Free energy of a mixed-spin Heisenberg cluster of four sites

Quantum spins a, b, c of size 5/2 and d of size 3/2 have H = ΣJ S·S′ = a·d + b·d + c·d + 2 b·c. With ħ and Boltzmann's constant 1, bound F = −T ln Z at T = 8.

Bounds are rounded outwards (lower ones down, upper ones up), and the gaps between them come from the printed numbers.

There are 6³ × 4 = 864 states. With X = S(S + 1) = 35/4 and 15/4, the means mₙ of Hⁿ over them are m₁ = 0, m₂ = ΣJ²XX′/3 = (3×(15/4)×(35/4) + 4×(35/4)²)/3 = 6475/48 and, with one triangle, bcd, m₃ = (2/3)ΣΠ(JX) − ΣJ³XX′/6 = (2/3)(18375/32) − (11375/16)/6 = 25375/96. Exact integer traces give the next ones as 30034795/768, 441565775/2304.

Adding angular momenta, d·(a + b + c) ≥ −51/4 and 2 b·c ≥ −35/2, so H ≥ −121/4. Parallel spins give the ceiling 95/4.

Z/864 is the mean over the spectrum of φ(x) = exp(−(1/8)x), whose derivatives alternate in sign. A Gauss, Radau or Lobatto rule replaces the spectrum by a few weighted nodes with the same first K moments. It fixes none, one or both of those two ends as nodes, and the others are the roots of an orthogonal polynomial. By Hermite's remainder it overestimates Z if it has a node at −121/4, and otherwise underestimates it.
K = 2: Radau gives 0.128477 φ(−121/4) + 0.8715 φ(4.459) ≈ 5.6364 + 0.4991, so F ≥ −68.606.
   Radau gives 0.8070 φ(−5.680) + (259/1342) φ(95/4) ≈ 1.6414 + 0.0099, so F ≤ −58.105.
K = 3: Lobatto gives 0.05789 φ(−121/4) + 0.8023 φ(−1.956) + 0.1398 φ(95/4) ≈ 2.5397 + 1.0245 + 0.0072, so F ≥ −64.277.
   Gauss, from the roots of 1776x² − 3480x − 239575, gives 0.54203 φ(−10.676) + 0.4580 φ(12.64) ≈ 2.059 + 0.094, so F ≤ −60.227.
K = 4: Radau, from the roots of x² − 7.407x − 110.6, gives 0.02362 φ(−121/4) + 0.6183 φ(−7.446) + 0.35807 φ(14.853) ≈ 1.0362 + 1.5683 + 0.0559, so F ≥ −61.921.
   Radau, from the roots of x² + 7.424x − 81.60, gives 0.383249 φ(−13.4782) + 0.53585 φ(6.054) + 0.080902 φ(95/4) ≈ 2.0662 + 0.2514 + 0.0042, so F ≤ −60.831.
K = 5: Lobatto, from the roots of x² + 2.7159x − 90.806, gives 0.010392 φ(−121/4) + 0.463073 φ(−10.9834) + 0.4589 φ(8.268) + 0.06765 φ(95/4) ≈ 0.4559 + 1.8277 + 0.1633 + 0.0035, so F ≥ −61.263.
   Gauss, from the roots of x³ − 3.89181x² − 282.285x + 260.666, gives 0.273441 φ(−15.4591) + 0.52323 φ(0.9146) + 0.20333 φ(18.44) ≈ 1.8884 + 0.4667 + 0.0203, so F ≤ −61.013.
K = 6: Radau, from the roots of x³ − 9.615256x² − 239.8905x + 893.6922, gives 0.0049082 φ(−121/4) + 0.3506230 φ(−13.35599) + 0.48166 φ(3.4230) + 0.1628 φ(19.55) ≈ 0.21533 + 1.86163 + 0.31399 + 0.01414, so F ≥ −61.114.
   Radau, from the roots of x³ + 8.41420x² − 190.924x − 743.491, gives 0.19066 φ(−17.053) + 0.457454 φ(−3.5707) + 0.300904 φ(12.210) + 0.0509825 φ(95/4) ≈ 1.607 + 0.715 + 0.065 + 0.003, so F ≤ −61.062.

Twenty traces took 0.3 s. Gaps are relative to −T ln 864 − F, which is 6.98 at the last row's midpoint.
K | F ≥ | F ≤ | gap
6 | −61.114 | −61.062 | 0.74%
7 | −61.0812 | −61.0723 | 0.13%
8 | −61.0759 | −61.0744 | 0.021%
9 | −61.07492 | −61.07471 | 0.0030%
10 | −61.074787 | −61.074759 | 0.00040%
11 | −61.0747691 | −61.0747658 | 4.7×10⁻⁵%
For the lower bound at K = 6, the bond-by-bond floor −133/4 gives −61.124, and the floor −22.76 from a certified diagonalization gives −61.091.

The susceptibility has χT = tr M²e^(−H/T)/Z, with M = ΣSᶻ. The same rules bound that trace, on the spectrum weighted by M², and it is divided by the opposite bound on Z. The mean of M² over all states is ΣX/3 = 10, that of M²H is (2/9)ΣJXX′ = 4025/72, and higher powers of H give 115325/72, 2704625/128, 640728025/1152, 59706511235/6144. With K = 12:
T | F ≥ | F ≤ | χT ≥ | χT ≤
32 | −218.417 | −218.416 | 8.393 | 8.394
16 | −112.101 | −112.100 | 7.100 | 7.101
8 | −61.075 | −61.074 | 5.351 | 5.352
4 | −38.000 | −37.999 | 3.650 | 3.652
2 | −28.51 | −28.40 | 2.23 | 2.58